Casimir bounds for Fe₈ as a sulfide-bridged doubly bridged double cubane

Sites 1, 7 are Fe³⁺ (s = 5/2); sites 2…6, 8 are Fe²⁺ (s = 2). H = Σ J Sᵢ·Sⱼ over 14 bonds (model values, cm⁻¹):
J = 250 on 1–3, 1–4, 5–7, 6–7
J = 200 on 1–2, 7–8
J = 100 on 3–6, 4–5
J = 50 on 2–3, 2–4, 3–4, 5–6, 5–8, 6–8
Bound E₀, the lowest of its 562,500 energies, by splitting H into solvable pieces.

Bounds are rounded outwards (lower ones down, upper ones up). Gaps, the slack and its shares come from the printed numbers.

If H is a sum of pieces, E₀ is at least the sum of their lowest eigenvalues. S(A) sums the spins on the sites A, so S(A)² = Σ s(s+1) + 2Σ Sᵢ·Sⱼ. Two such spins of sizes a and b, coupled to c (written a ⊗ b → c), have S(A)·S(B) = [c(c+1) − a(a+1) − b(b+1)]/2. Images are under the 4 symmetries generated by (3 4)(5 6) and (1 7)(2 8)(3 5)(4 6).

Minimizing each bond, E₀ ≥ −2×200×2×(5/2 + 1) − 4×250×2×(5/2 + 1) − 6×50×2×(2 + 1) − 2×100×2×(2 + 1) = −12800. That would need S₃·S(1,2,4,6) = −7 − 3×6 = −25, below its minimum −19.

A star is a site with some of its neighbours. A linear program shares the couplings among stars:
  25 S₃·S(1,2,4,6) ≥ −25×2×(17/2 + 1) = −475; likewise S₄·S(1,2,3,5), S₅·S(4,6,7,8) and S₆·S(3,5,7,8)
  200 S₁·S(2,3,4) ≥ −200×(5/2)×(6 + 1) = −3500; likewise S₇·S(5,6,8)
  25 S₃·S(1,2,6) ≥ −25×2×(13/2 + 1) = −375; likewise S₄·S(1,2,5), S₅·S(4,7,8) and S₆·S(3,7,8)
Pairs in several pieces get their full J: 200 + 2×25 = 250 on 1–3; 2×25 = 50 on 2–3, 3–4; 4×25 = 100 on 3–6 (and pairs equivalent by symmetry). So E₀ ≥ −4×475 − 2×3500 − 4×375 = −10400. No weights do better: ⟨Sᵢ·Sⱼ⟩ = −7 on 1–2, 7–8; −5.25 on 1–3, 1–4, 5–7, 6–7; −4 on 2–3, 2–4, 3–4, 5–6, 5–8, 6–8; −5.75 on 3–6, 4–5 obeys all such inequalities at this energy. But it makes S(1,2,3,4)² = 26.75 + 2×(−7 − 2×5.25 − 3×4) = −32.25, below its minimum 0.75.

Adding triangles and tetrahedra:
  100 S₁·S(2,3,4) ≥ −100×(5/2)×(6 + 1) = −1750; likewise S₇·S(5,6,8)
  25 S(1,2,3)² ≥ 25×(1/2)×(3/2) = 18.75; likewise S(1,2,4)², S(5,7,8)² and S(6,7,8)²
  25 S(1,3,4)² ≥ 25×(1/2)×(3/2) = 18.75; likewise S(5,6,7)²
  50 S₃·S(1,6) ≥ −50×2×(9/2 + 1) = −550; likewise S₄·S(1,5), S₅·S(4,7) and S₆·S(3,7)
Pairs in several pieces get their full J: 100 + 2×50 = 200 on 1–2; 100 + 3×50 = 250 on 1–3; 2×50 = 100 on 3–6 (and pairs equivalent by symmetry). Subtract the squares' s(s+1) terms, 150×8.75 + 300×6 = 3112.5. So E₀ ≥ −2×1750 + 4×18.75 + 2×18.75 − 4×550 − 3112.5 = −8700. Bicliques such as S(1,2)·S(3,4) gain nothing.

S(A)², S(B)² and S(A)·S(B) commute, so mixed pieces are solvable too, bonded or not:
  200 S₁·S(2,3,4) + 25 S(2,3,4)² is least at 5/2 ⊗ 6 → 7/2: 200×(−17.5) + 25×42 = −2450 [2 images]
  50 S₃·S(1,6) ≥ −50×2×(9/2 + 1) = −550; likewise S₄·S(1,5), S₅·S(4,7) and S₆·S(3,7)
Pairs in several pieces get their full J: 200 + 50 = 250 on 1–3; 2×50 = 100 on 3–6 (and pairs equivalent by symmetry). Subtract the squares' s(s+1) terms, 150×6 = 900. So E₀ ≥ −2×2450 − 4×550 − 900 = −8000.

Any state's mean energy bounds E₀ from above. A collinear state with 2, 3, 4, 7 down frustrates 2–3, 2–4, 3–4, 5–6, 5–8, 6–8 and gives −4×1250 − 2×1000 − 2×400 + 6×200 = −6600. In a coupled state Sᵢ acts as gᵢS(A) (projection theorem), with g = 1 at first. Joining A to B adds the energy K times the product S(A)·S(B), where K = Σ J gᵢgⱼ over the bonds between them:
  Align S(2,3,4) to 6: g = 1/3, inner bonds 3×50×4 = 600.
  Align S(5,6,8) to 6: g = 1/3, inner bonds 3×50×4 = 600.
  S₁ with S(2,3,4), 5/2 ⊗ 6 → 7/2: product (15.75 − 8.75 − 42)/2 = −17.5, K = 200×(1/3) + 2×250×(1/3) = 700/3, energy −12250/3; g scales by (8.75 − 17.5)/15.75 = −5/9 and 14/9.
  S(1,2,3,4) with S(5,6,8), 7/2 ⊗ 6 → 5/2: product (8.75 − 15.75 − 42)/2 = −24.5, K = 2×100×(1/3)×(14/27) = 2800/81, energy −68600/81; g scales by (15.75 − 24.5)/8.75 = −1 and 2.
  S(1…6,8) with S₇, 5/2 ⊗ 5/2 → 0: product (0 − 8.75 − 8.75)/2 = −8.75, K = 2×250×(2/3) + 200×(2/3) = 1400/3, energy −12250/3.
So E₀ ≤ 2×600 − 2×12250/3 − 68600/81 < −7813.5, with S = 0.

method | certified E₀ | relative gap to −7865.7
14 bonds | ≥ −12800.0 | 63%
+ 60 stars | ≥ −10400.0 | 32%
+ 10 triangles and tetrahedra | ≥ −8700.0 | 11%
+ 7 bicliques | ≥ −8700.0 | 11%
6 pieces as above | ≥ −8000.0 | 1.7%
SDP, ⟨O†O⟩ ≥ 0 for O linear in the spins (11 moments, <0.1 s) | ≥ −9544.0 | 21%
SDP, O quadratic (135 moments, 0.1 s) | ≥ −7876.5 | 0.14%
collinear | ≤ −6600.0 | 16%
coupled | ≤ −7813.5 | 0.66%
matrix-product state (80 multiplets kept, S = 0, 0.7 s) | ≤ −7865.7 | 0

Uncertified ⟨Sᵢ·Sⱼ⟩, averaged over images, in the matrix-product state (coupled state in brackets): −5.80 (−5.83) on 1–2, −5.78 (−5.83) on 1–3, 3.92 (4.00) on 2–3, 3.84 (4.00) on 3–4, −4.67 (−4.23) on 3–6. The last split's slack, −7865.7 + 8000 = 134.3, divides among its pieces by how far their means in that state (from unrounded correlations) exceed their minima:
piece | mean | minimum | share with images
50 S₃·S(1,6) | −522.6 | −550 | 82%
200 S₁·S(2,3,4) + 25 S(2,3,4)² | −2437.6 | −2450 | 18%